Casimir bounds for Mn₉ as a 9-site fragment of the face-centred cubic lattice

Sites 1, 2, 3, 4, 6, 9 are Mn⁴⁺ (s = 3/2); sites 5, 7, 8 are Mn³⁺ (s = 2). H = Σ J Sᵢ·Sⱼ over 19 bonds (model values, cm⁻¹):
J = 40 on 1–2, 1–3, 1–4, 1–5, 2–3, 2–4, 2–7, 3–5, 3–7, 3–8, 4–5, 4–7, 5–6, 6–8, 7–9, 8–9
J = −8 on 5–7, 5–8, 7–8
Bound E₀, the lowest of its 512,000 energies, by splitting H into solvable pieces.

Bounds are rounded outwards (lower ones down, upper ones up). Gaps, the slack and its shares come from the printed numbers.

If H is a sum of pieces, E₀ is at least the sum of their lowest eigenvalues. S(A) sums the spins on the sites A, so S(A)² = Σ s(s+1) + 2Σ Sᵢ·Sⱼ. Two such spins of sizes a and b, coupled to c (written a ⊗ b → c), have S(A)·S(B) = [c(c+1) − a(a+1) − b(b+1)]/2. Images are under (1 2)(5 7)(6 9).

Minimizing each bond, E₀ ≥ −5×40×(3/2)×(3/2 + 1) − 11×40×(3/2)×(2 + 1) − 3×8×2×2 = −2826. That would need S₃·S(1,2,5,7,8) = −2×3.75 − 3×4.5 = −21, below its minimum −15.

A star is a site with some of its neighbours. A linear program shares the couplings among stars:
  20 S₃·S(1,2,5,7,8) ≥ −20×(3/2)×(9 + 1) = −300
  20 S₁·S(2,3,4,5) ≥ −20×(3/2)×(13/2 + 1) = −225; likewise S₂·S(1,3,4,7)
  20 S₄·S(1,2,5,7) ≥ −20×(3/2)×(7 + 1) = −240
  20 S₅·S(1,3,4,6) ≥ −20×2×(6 + 1) = −280; likewise S₇·S(2,3,4,9)
  20 S₈·S(3,6,9) ≥ −20×2×(9/2 + 1) = −220
  20 S₆·S(5,8) ≥ −20×(3/2)×(4 + 1) = −150; likewise S₉·S(7,8)
  −8 S₅·S₇ ≥ −8×2×2 = −32
  −8 S₅·S₈ ≥ −8×2×2 = −32; likewise S₇·S₈
Pairs in several pieces get their full J: 2×20 = 40 on 1–2, 1–3, 1–4, 1–5, 3–5, 3–8, 4–5, 5–6, 6–8 (and pairs equivalent by symmetry). So E₀ ≥ −300 − 2×225 − 240 − 2×280 − 220 − 2×150 − 32 − 2×32 = −2166. No weights do better: ⟨Sᵢ·Sⱼ⟩ = −3.75 on 1–2, 3–5, 3–7, 4–5, 4–7; −2.25 on 1–3, 1–4, 2–3, 2–4; −3 on 1–5, 2–7, 3–8; −3.5 on 5–6, 7–9; 4 on 5–7, 5–8, 7–8; −4 on 6–8, 8–9 obeys all such inequalities at this energy. But it makes S(1,2,3)² = 11.25 + 2×(−3.75 − 2×2.25) = −5.25, below its minimum 0.75.

Adding triangles and tetrahedra:
  40 S₃·S(5,7,8) ≥ −40×(3/2)×(6 + 1) = −420
  20 S(1,2,3)² ≥ 20×(1/2)×(3/2) = 15
  20 S(1,4,5)² ≥ 0; likewise S(2,4,7)²
  40 S₆·S(5,8) ≥ −40×(3/2)×(4 + 1) = −300; likewise S₉·S(7,8)
  −8 S₅·S₇ ≥ −8×2×2 = −32
  −8 S₅·S₈ ≥ −8×2×2 = −32; likewise S₇·S₈
Subtract the squares' s(s+1) terms, 140×3.75 + 40×6 = 765. So E₀ ≥ −420 + 15 − 2×300 − 32 − 2×32 − 765 = −1866. Bicliques such as S(1,7)·S(2,3,4,5) gain nothing.

S(A)², S(B)² and S(A)·S(B) commute, so mixed pieces are solvable too, bonded or not:
  40 S₃·S(1,2,5,7,8) + 4.3 S(1,2,5,7,8)² is least at 3/2 ⊗ 6 → 9/2: 40×(−10.5) + 4.3×42 = −239.4
  40 S₄·S(1,2,5,7) + 6.8 S(1,2,5,7)² is least at 3/2 ⊗ 4 → 5/2: 40×(−7.5) + 6.8×20 = −164
  −22.2 S₅·S(2,7) + 8.9 S(2,7)² is least at 2 ⊗ 3/2 → 7/2: −22.2×3 + 8.9×3.75 = −33.225 [2 images]
  40 S₆·S(5,8) + 5.9 S(5,8)² is least at 3/2 ⊗ 4 → 5/2: 40×(−7.5) + 5.9×20 = −182 [2 images]
  −8.6 S₈·S(1,2) + 8.9 S(1,2)² is least at 2 ⊗ 0 → 2: −8.6×0 + 8.9×0 = 0
  −28.4 S₈·S(5,7) + 7.1 S(5,7)² is least at 2 ⊗ 4 → 6: −28.4×8 + 7.1×20 = −85.2
Pairs in several pieces get their full J: 17.8 + 13.6 + 8.6 = 40 on 1–2, 1–5; 13.6 + 8.6 − 22.2 = 0 on 1–7; 8.6 − 8.6 = 0 on 1–8; 14.2 + 13.6 + 8.6 − 2×22.2 = −8 on 5–7; 11.8 + 8.6 − 28.4 = −8 on 5–8 (and pairs equivalent by symmetry). Subtract the squares' s(s+1) terms, 57.8×3.75 + 82.1×6 = 709.35. So E₀ ≥ −239.4 − 164 − 2×33.225 − 2×182 − 85.2 − 709.35 = −1628.4.

Any state's mean energy bounds E₀ from above. A collinear state with 2, 5, 7, 8 down frustrates 1–3, 1–4, 2–7 and gives −10×120 − 3×90 − 3×32 + 2×90 + 120 = −1266. In a coupled state Sᵢ acts as gᵢS(A) (projection theorem), with g = 1 at first. Joining A to B adds the energy K times the product S(A)·S(B), where K = Σ J gᵢgⱼ over the bonds between them:
  Align S(3,4,6,9) to 6: g = 1/4.
  Align S(5,7,8) to 6: g = 1/3, inner bonds −3×8×4 = −96.
  S₁ with S₂, 3/2 ⊗ 3/2 → 0: product (0 − 3.75 − 3.75)/2 = −3.75, K = 40, energy −150.
  S(3,4,6,9) with S(5,7,8), 6 ⊗ 6 → 0: product (0 − 42 − 42)/2 = −42, K = 9×40×(1/4)×(1/3) = 30, energy −1260.
So E₀ ≤ −96 − 150 − 1260 = −1506, with S = 0.

method | certified E₀ | relative gap to −1579.6
19 bonds | ≥ −2826.0 | 79%
+ 201 stars | ≥ −2166.0 | 37%
+ 14 triangles and tetrahedra | ≥ −1866.0 | 18%
+ 45 bicliques | ≥ −1866.0 | 18%
8 pieces as above | ≥ −1628.4 | 3.1%
best mixed pieces found (0.6 s) | ≥ −1626.7 | 3.0%
SDP, ⟨O†O⟩ ≥ 0 for O linear in the spins (21 moments, <0.1 s) | ≥ −2098.3 | 33%
SDP, O quadratic (372 moments, 0.2 s) | ≥ −1593.2 | 0.86%
collinear | ≤ −1266.0 | 20%
coupled | ≤ −1506.0 | 4.7%
matrix-product state (60 multiplets kept, S = 0, 0.9 s) | ≤ −1579.6 | 0

Uncertified ⟨Sᵢ·Sⱼ⟩, averaged over images, in the matrix-product state (coupled state in brackets): −3.42 (−3.75) on 1–2, −0.20 (0.00) on 1–3, −0.23 (0.00) on 1–4, −1.03 (0.00) on 1–5, −3.24 (−3.50) on 3–5, −3.45 (−3.50) on 3–8, −3.40 (−3.50) on 4–5, −3.57 (−3.50) on 5–6, 2.95 (4.00) on 5–7, 3.62 (4.00) on 5–8, −3.62 (−3.50) on 6–8. The last split's slack, −1579.6 + 1628.4 = 48.8, divides among its pieces by how far their means in that state (from unrounded correlations) exceed their minima:
piece | mean | minimum | share with images
−22.2 S₅·S(2,7) + 8.9 S(2,7)² | −24.8 | −33.225 | 35%
40 S₆·S(5,8) + 5.9 S(5,8)² | −174.3 | −182 | 32%
−28.4 S₈·S(5,7) + 7.1 S(5,7)² | −78.4 | −85.2 | 14%
40 S₄·S(1,2,5,7) + 6.8 S(1,2,5,7)² | −157.9 | −164 | 13%
−8.6 S₈·S(1,2) + 8.9 S(1,2)² | 2.6 | 0 | 5%
40 S₃·S(1,2,5,7,8) + 4.3 S(1,2,5,7,8)² | −238.3 | −239.4 | 2%
Rounding makes the shares total 101%.